Bounds on the charge dispersion of a superconducting island with Josephson energy −30 cos φ − 4 cos 2φ + 1.6 cos 3φ − 1.2 cos 4φ

A superconducting island has H = 4(n − g)² + V in units of its charging energy e²/2C, with V = −30 cos φ − 4 cos 2φ + 1.6 cos 3φ − 1.2 cos 4φ. The phase φ has period 2π, and n = −i d/dφ counts Cooper pairs, with no cut-off. The offset charge is g. V has a local minimum of −33.6 at φ = 0; a local minimum of 23.2 at φ = π; local maxima of 24.6 at φ ≈ ±2.59. Bound the charge dispersion, Δ, which is the ground energy at g = ½ minus that at g = 0.

Bounds, including derived ones, are rounded outwards (lower ones down, upper ones up). The relative width of Δ's interval comes from the printed numbers.

Gauging g away makes ψ periodic at g = 0 and antiperiodic at g = ½. Let E₀ be the lowest periodic level, and E₊ and E₋ the lowest even and odd antiperiodic ones, so that Δ = min(E₊, E₋) − E₀. In z = cos φ, V = −9.6z⁴ + 6.4z³ + 1.6z² − 34.8z + 2.8. Each of these states has the sign of a known function G, so μₜ = ∫zᵗ Gψ dφ are moments of a positive measure (Handy and Bessis). Write (H − E)Gh = GR, with primes for d/dz. Then ∫GRψ = 0 for h = zᵗ is their recursion, and their Hankel minors are nonnegative.
For E₀, with G = 1 and μ₀ = 1:
  R = (4z² − 4)h″ + 4zh′ + (−9.6z⁴ + 6.4z³ + 1.6z² − 34.8z + 2.8 − E)h
  −9.6μₜ₊₄ + 6.4μₜ₊₃ + 1.6μₜ₊₂ − 34.8μₜ₊₁ + [0.4(10t² + 7) − E]μₜ − 4t(t − 1)μₜ₋₂ = 0
  μ₄ = (14 − 5E − 174μ₁ + 8μ₂ + 32μ₃)/48
  μ₅ = (28 − 10E − 246μ₁ − 15Eμ₁ − 506μ₂ + 88μ₃)/144
  μ₆ = (−566 − 55E − 1506μ₁ − 60Eμ₁ − 308μ₂ − 90Eμ₂ − 2684μ₃)/864
  μ₂μ₄ − μ₃² = (14μ₂ − 5Eμ₂ − 174μ₁μ₂ + 8μ₂² + 32μ₂μ₃ − 48μ₃²)/48 ≥ 0
For E₊, with G = cos(φ/2) and μ₀ = 1:
  R = (4z² − 4)h″ + (8z − 4)h′ + (−9.6z⁴ + 6.4z³ + 1.6z² − 34.8z + 3.8 − E)h
  −9.6μₜ₊₄ + 6.4μₜ₊₃ + 1.6μₜ₊₂ − 34.8μₜ₊₁ + [0.2(20t² + 20t + 19) − E]μₜ − 4tμₜ₋₁ − 4t(t − 1)μₜ₋₂ = 0
  μ₄ = (19 − 5E − 174μ₁ + 8μ₂ + 32μ₃)/48
  μ₅ = (−22 − 10E − 171μ₁ − 15Eμ₁ − 506μ₂ + 88μ₃)/144
  μ₆ = (−751 − 55E − 1926μ₁ − 60Eμ₁ + 502μ₂ − 90Eμ₂ − 2684μ₃)/864
  μ₂μ₄ − μ₃² = (19μ₂ − 5Eμ₂ − 174μ₁μ₂ + 8μ₂² + 32μ₂μ₃ − 48μ₃²)/48 ≥ 0
For E₋, with G = sin(φ/2) and μ₀ = 1:
  R = (4z² − 4)h″ + (8z + 4)h′ + (−9.6z⁴ + 6.4z³ + 1.6z² − 34.8z + 3.8 − E)h
  −9.6μₜ₊₄ + 6.4μₜ₊₃ + 1.6μₜ₊₂ − 34.8μₜ₊₁ + [0.2(20t² + 20t + 19) − E]μₜ + 4tμₜ₋₁ − 4t(t − 1)μₜ₋₂ = 0
  μ₄ = (19 − 5E − 174μ₁ + 8μ₂ + 32μ₃)/48
  μ₅ = (98 − 10E − 171μ₁ − 15Eμ₁ − 506μ₂ + 88μ₃)/144
  μ₆ = (−271 − 55E − 486μ₁ − 60Eμ₁ + 502μ₂ − 90Eμ₂ − 2684μ₃)/864
  μ₂μ₄ − μ₃² = (19μ₂ − 5Eμ₂ − 174μ₁μ₂ + 8μ₂² + 32μ₂μ₃ − 48μ₃²)/48 ≥ 0

An h with R > 0 contradicts this, and so excludes E. For G = 1 and E = −24,
  h = −z⁴ − z³ − 0.7z² − 1.4z − 0.16
  h′ = −4z³ − 3z² − 1.4z − 1.4
  h″ = −12z² − 6z − 1.4
  R = 9.6z⁸ + 3.2z⁷ − 1.28z⁶ + 42.16z⁵ − 64.544z⁴ − 41.704z³ + 66.504z² − 13.552z + 1.312
R is positive for −1 < z < 1, with minimum 0.11 at z ≈ 0.904. Here h changes sign at z ≈ −0.120. Kept only where h < 0, so that hR < 0, the test function is a trial state of energy below E, so E₀ < −24.
For G = cos(φ/2) and E = −27,
  h = z² + 0.4
  h′ = 2z
  h″ = 2
  R = −9.6z⁶ + 6.4z⁵ − 2.24z⁴ − 32.24z³ + 55.44z² − 21.92z + 4.32
R is positive for −1 < z < 1. As h > 0 too, the local energy E + R/h exceeds E, and E₊ > −27 (Barta).
The table has the best bounds found as more moments are used, each with an exactly checked h. Diagonalization guides the search for E.

moments up to | E₀ | E₊ | E₋ | Δ | seconds
z⁴ | [−33.7, 24.7] | [−32.7, 25.8] | [−32.8, 25.7] | ≤ 59.4 | 0.07
z⁶ | [−27.2, −17.7] | [−26.4, −20.1] | [−15.8, 0.9] | ≤ 7.1 | 0.07
z⁸ | [−24.91, −24.11] | [−24.77, −24.26] | [−9.2, −7.3] | ≤ 0.65 | 0.08
z¹⁰ | [−24.590, −24.527] | [−24.575, −24.542] | [−8.19, −8.02] | ≤ 0.048 | 0.1
z¹² | [−24.5618, −24.5585] | [−24.5609, −24.5593] | [−8.0966, −8.0891] | ≤ 0.0025 | 0.1
z¹⁶ | [−24.5601880, −24.5601831] | [−24.5601691, −24.5601670] | [−8.092350, −8.0923388] | [0.000014, 0.000021] | 0.2
z²⁰ | [−24.5601855641, −24.5601855603] | [−24.5601681214, −24.5601681199] | [−8.0923438924, −8.0923438842] | [0.0000174389, 0.0000174442] | 0.4

The last interval for Δ has a width of 3.0×10⁻⁴ times its midpoint. At g = ½ the ground state is even about φ = 0 in this gauge, and the first excitation energy lies in [16.4678242275, 16.4678242372].

The same method gives Δ as the capacitance is scaled, with V and the unit of energy kept. The factors 2 and 3 were not tried, as diagonalization gives too small a Δ there.

factor | Δ
0.5 | [0.0025112, 0.0025129]
1 | [0.0000174389, 0.0000174442]